Delsarte–Yudin bounds for 47 particles on the sphere S² with the logarithmic repulsion −ln r

N = 47 classical particles lie on the unit sphere in ℝ³, and r is the chord between two. The energy E sums −ln r over all 1081 pairs, and E₀ is its minimum.

Bounds are rounded outwards (lower ones down, upper ones up). Gaps come from the printed bounds, and shares of the gap are rounded so that they add up.

With t = x·y = 1 − r²/2, a pair has f(t) = −½ ln(2 − 2t). The zonal polynomials of S² are P₁ = t, P₂ = (3t² − 1)/2, P₃ = (5t³ − 3t)/2, P₄ = (35t⁴ − 30t² + 3)/8, P₅ = (63t⁵ − 70t³ + 15t)/8, P₆ = (231t⁶ − 315t⁴ + 105t² − 5)/16, P₇ = (429t⁷ − 693t⁵ + 315t³ − 35t)/16, … By the addition theorem, each structure factor S_k = 1 + (2/47) Σ_pairs P_k(t) is a sum of squares. For h = Σ c_k P_k,
E = 1104.5 c₀ − 23.5 h(1) + Σ_pairs (f − h) + 23.5 Σ_(k≥1) c_k S_k,
so E₀ ≥ 1104.5 c₀ − 23.5 h(1) if h ≤ f and c₁, c₂, … ≥ 0.

Where should h touch f? The uniform moments are ⟨t^j⟩ = 0, 1/3, 0, 1/5, 0, 1/7, 0, 1/9, 0, … If S₁ to S_m vanished, a particle's 46 partners would have Σ t^j = 47⟨t^j⟩ − 1 = −1, 44/3, −1, 42/5, −1, 40/7, −1, 38/9, −1, … up to j = m. Rule m, the Gauss or Radau quadrature for these sums, puts w partners at each root t of a polynomial. As f's derivatives are nonnegative, its Hermite interpolant there is an h ≤ f. Each has c_k ≥ 0, and proves E₀ ≥ 23.5 Σ w f. The last column is the rule's own 1 + Σ w P_(m+1)(t), which no real configuration can make negative. The table skips some m, and its entries are calculated from the unrounded t and w.
m | polynomial | t (w) | f(t) | lower bound | S_(m+1)
1 | 46t + 1 | −0.022 (46) | −0.3573 | −387 | −22
2 | (t + 1)(135t − 41) | −1 (11.48), 0.304 (34.52) | −0.6931, −0.1656 | −321.4 | −24
3 | 129t² + 6t − 41 | −0.587 (22.94), 0.541 (23.06) | −0.5777, 0.04277 | −288.3 | −16
4 | (t + 1)(205t² − 70t − 41) | −1 (5.09), −0.308 (23.48), 0.649 (17.43) | −0.6931, −0.4808, 0.1775 | −275.5 | −17
7 | 1085t⁴ + 140t³ − 870t² − 60t + 81 | −0.866 (7.88), −0.364 (14.79), 0.294 (14.87), 0.807 (8.47) | −0.6585, −0.5017, −0.1728, 0.4766 | −261.76 | −9.7
9 | 1386t⁵ + 315t⁴ − 1400t³ − 210t² + 270t + 15 | −0.912 (5.25), −0.564 (10.63), −0.054 (12.72), 0.463 (10.98), 0.840 (6.42) | −0.6705, −0.5703, −0.3729, −0.03569, 0.5689 | −260.086 | −6.2
10 | (t + 1)(3927t⁵ − 525t⁴ − 3570t³ + 350t² + 595t − 25) | −1 (1.2), −0.819 (6.9), −0.439 (10.56), 0.041 (11.56), 0.505 (9.8), 0.846 (5.99) | −0.6931, −0.6458, −0.5286, −0.3254, 0.004759, 0.5886 | −259.867 | −3.8
11 | 2541t⁶ + 1386t⁵ − 2835t⁴ − 1260t³ + 735t² + 210t − 25 | −0.944 (3.32), −0.717 (7.21), −0.348 (9.85), 0.094 (10.6), 0.523 (9.19), 0.848 (5.83) | −0.6791, −0.6169, −0.4960, −0.2972, 0.02308, 0.5955 | −259.807 | 2.1
At m = 12, the rule has a root outside (−1, 1). Rule 11 has S₁₃ = 12, S₁₄ = −1.0, S₁₅ = −4.0, S₁₆ = 1.6, S₁₇ = −0.64.

For an explicit h of degree 7, round the nodes to −0.9, −0.9, −0.4, −0.4, 0.3, 0.3, 0.8, 0.8 (doubled where h is tangent). Calculated unrounded and shown to 5 decimals, f's divided differences are
order 0: −0.6675, −0.6675, −0.51481, −0.51481, −0.16824, −0.16824, 0.45815, 0.45815
order 1: 0.26316, 0.30538, 0.35714, 0.49511, 0.71429, 1.25276, 2.5
order 2: 0.08445, 0.10352, 0.19709, 0.31312, 1.07695, 2.49447
order 3: 0.03815, 0.07797, 0.16575, 0.63653, 2.83504
order 4: 0.03319, 0.07315, 0.39232, 1.83209
order 5: 0.0333, 0.18775, 1.19981
order 6: 0.09085, 0.59533
order 7: 0.29675
h = −0.6675 + 0.26316(t + 0.9) + 0.08445(t + 0.9)² + 0.03815(t + 0.9)²(t + 0.4) + 0.03319(t + 0.9)²(t + 0.4)² + 0.0333(t + 0.9)²(t + 0.4)²(t − 0.3) + 0.09085(t + 0.9)²(t + 0.4)²(t − 0.3)² + 0.29675(t + 0.9)²(t + 0.4)²(t − 0.3)²(t − 0.8)
= −0.3486 + 0.50207t + 0.28889t² + 0.15533t³ − 0.10988t⁴ + 0.01914t⁵ + 0.44695t⁶ + 0.29675t⁷
= −0.21043 + 0.70239 P₁ + 0.34264 P₂ + 0.19654 P₃ + 0.11419 P₄ + 0.0633 P₅ + 0.03096 P₆ + 0.01107 P₇.
Here f − h = (t + 0.9)²(t + 0.4)²(t − 0.3)²(t − 0.8)² f⁽⁸⁾(ξ)/40320 ≥ 0, h(1) = 1.2507 and E₀ ≥ −261.9.

Rule 11 violates S₁₄ ≥ 0. Linear programs go further, with h ≤ f proved in interval arithmetic.
degree | k > 11 held at S_k ≈ 0 | nearest shells t (w) with w ≥ 0.01, uncertified | lower bound | next S_k ≤ −0.002 (k ≤ 32) | seconds
14 | 14 | 0.096 (10.56), 0.523 (9.17), 0.848 (5.83) | −259.806 | S₁₅ = −5.0 | 0.05
15 | 14, 15 | 0.118 (9.65), 0.527 (8.99), 0.848 (5.81) | −259.799 | S₁₆ = −3.3 | 0.07
16 | 14, 15, 16 | 0.152 (7.9), 0.53 (8.79), 0.849 (5.79) | −259.794 | S₁₇ = −5.2 | 0.1
17 | 14, 15, 16, 17 | 0.258 (4.09), 0.539 (8.25), 0.849 (5.75) | −259.786 | S₁₈ = −4.0 | 0.09
32 | 14, 15, 16, 17, 18, 19, 20, 21, 24, 28, 29, 30, 31, 32 | 0.445 (4.97), 0.576 (4.94), 0.85 (5.67) | −259.773 | – | 0.1

The best of 1000 numerical descents has, numerically, the point group Cs and 27 kinds of site, with t from −0.999 to 0.877. Its verified energy gives −259.773 ≤ E₀ ≤ −259.661. Random positions average −208.79, so the correlation energy (the amount that the upper bound saves) is 50.87. Relative to the correlation energy, the gap is 250% at degree 1, 121% at 2, 56% at 3, 31% at 4, 4.1% at 7, 0.84% at 9, 0.40% at 10, 0.29% at 11, 0.29% at 14, 0.27% at 15, 0.26% at 16, 0.25% at 17 and 0.22% at 32.

Of the remaining gap of 0.112, Σ (f − h) supplies 39.4% (all shares are uncertified, and from unrounded values). Here the trial's pairs are assigned to the relaxed optimum's nearest shell in t, for the first 7 of 14:
r | partners, relaxed | partners, trial | share of gap
0.548 | 5.67 | 5.79 | 37.1%
0.920 | 4.94 | 4.68 | 1.9%
1.053 | 4.97 | 3.91 | 0.1%
1.143 | 0.021 | 1.83 | under 0.1%
1.335 | 7.82 | 7.45 | 0.2%
1.478 | 3.87 | 3.62 | under 0.1%
1.624 | 2.08 | 2.77 | under 0.1%
The S_k supply 60.6%, with 20.0% from those that the next table leaves out. Forbidding P_k at degree 32 adds the last column to the relative gap. A 0 means zero within the solvers' tolerance.
k | c_k | relaxed S_k | trial S_k | share of gap | loss
1 | 0.718 | 0 | 0 | 0% | 768%
2 | 0.366 | 0 | 1.7×10⁻⁵ | 0.1% | 212%
8 | 0.0193 | 0 | 0.024 | 9.6% | 3.1%
9 | 0.00937 | 0 | 0.031 | 6.1% | 1.5%
10 | 0.00370 | 0 | 0.048 | 3.8% | 0.51%
11 | 0.000943 | 0 | 0.60 | 12.1% | 0.095%
12 | 0 | 4.7 | 4.8 | 0% | 0
13 | 0 | 6.1 | 4.1 | 0% | 0
14 | 0.000318 | 0 | 0.35 | 2.3% | 0.018%
16 | 0.000667 | 0 | 0.47 | 6.6% | 0.029%

No slack term can exceed the gap, so a ground state has every r ≥ 0.28 (by interval bounds on the last f − h; the trial's least is 0.496) and S₁ ≤ 0.112/(23.5c₁) ≤ 0.0067, or |Σx| ≤ 0.57.